Ground state of 6 logarithmic charges on the half-line x > −3 beside 2 fixed charges

6 classical unit charges move on the half-line x > −3, with the pair energy −ln|x − x′|. Each also has the energy U(x) = x − 5 ln|x + 3| − 2 ln|x|, from a uniform field, a charge 5 fixed at −3 and a charge 2 fixed at 0. Find the lowest energy E₀, and how many charges lie on each side of 0.

Bounds, including the cost of any other n, are rounded outwards (lower ones down, upper ones up). Gaps come from the printed bounds.

With the order fixed, and the number n of charges left of 0, every term is convex, so the energy lies above its tangent plane and a stationary point is that sector's minimum. Following Stieltjes, let y = Π(x − x_i). The force on x_i from the other mobile charges is y″/(2y′), and must equal U′ = 1 − 5/(x + 3) − 2/x. So (x² + 3x)y″ + (−2x² + 8x + 12)y′ vanishes at all 6 zeros of y, and is a multiple of y. The leading power fixes the factor as −12x + λ, with λ still free.

Moving −12xy to the left leaves a tridiagonal eigenvalue problem for λ:
1 ↦ 12x
x ↦ 10x² + 8x + 12
x² ↦ 8x³ + 18x² + 30x
x³ ↦ 6x⁴ + 30x³ + 54x²
x⁴ ↦ 4x⁵ + 44x⁴ + 84x³
x⁵ ↦ 2x⁶ + 60x⁵ + 120x⁴
x⁶ ↦ 78x⁶ + 162x⁵
The leading minors of λ minus this matrix, by the three-term recursion, are
λ
λ² − 8λ − 144
λ³ − 26λ² − 300λ + 2592
λ⁴ − 56λ³ + 48λ² + 15048λ − 15552
λ⁵ − 100λ⁴ + 2008λ³ + 26040λ² − 526464λ − 622080
λ⁶ − 160λ⁵ + 7528λ⁴ − 67560λ³ − 2111904λ² + 23742720λ + 44789760
λ⁷ − 238λ⁶ + 19684λ⁵ − 622344λ⁴ + 2507184λ³ + 180034272λ² − 1636568064λ − 3292047360

The last has 7 real roots. Each gives a y with a different n, as isolating its zeros in interval arithmetic shows, so every sector is covered. Σx and E use the unrounded zeros.
λ | Σx | zeros | n | E, at least
−15.402 | 46.701 | 1.799, 3.561, 5.682, 8.266, 11.504, 15.888 | 0 | −68.668003
−1.703 | 39.852 | −1.387, 2.705, 4.924, 7.556, 10.824, 15.229 | 1 | −68.6466
13.16 | 32.42 | −1.711, −0.92, 3.91, 6.676, 10.009, 14.455 | 2 | −65.5503
29.936 | 24.032 | −1.925, −1.278, −0.64, 5.44, 8.951, 13.484 | 3 | −59.2755
48.857 | 14.572 | −2.086, −1.535, −0.981, −0.468, 7.437, 12.204 | 4 | −49.5659
69.951 | 4.024 | −2.212, −1.735, −1.246, −0.772, −0.357, 10.346 | 5 | −36.0991
93.201 | −7.6 | −2.314, −1.895, −1.46, −1.027, −0.623, −0.282 | 6 | −18.4656
Each sector attains its E, so −68.668003 ≤ E₀ ≤ −68.668002, with n = 0. Any other n costs at least 0.021 more. For n = 0, y ≈ x⁶ − 46.70x⁵ + 839.8x⁴ − 7381x³ + 33068x² − 70597x + 55005.

Cluster bounds, for comparison. Averaging over all subsets of m charges, E is 30/(m(m − 1)) times the mean energy of a subset in the weaker field tU, with t = (m − 1)/5. The same equation gives a subset's minimum. The last column is the gap per pair, relative to the unit coupling.
m | t | best positions | minimum | factor | lower bound | gap
2 | 1/5 | 2.946, 12.568 | −5.13383 | 15 | −77.008 | 56%
3 | 2/5 | 2.382, 6.893, 14.041 | −14.57639 | 5 | −72.882 | 28%
4 | 3/5 | 2.098, 5.047, 9.077, 14.891 | −28.33515 | 5/2 | −70.838 | 14%
5 | 4/5 | 1.921, 4.122, 6.905, 10.494, 15.466 | −46.37349 | 3/2 | −69.561 | 6.0%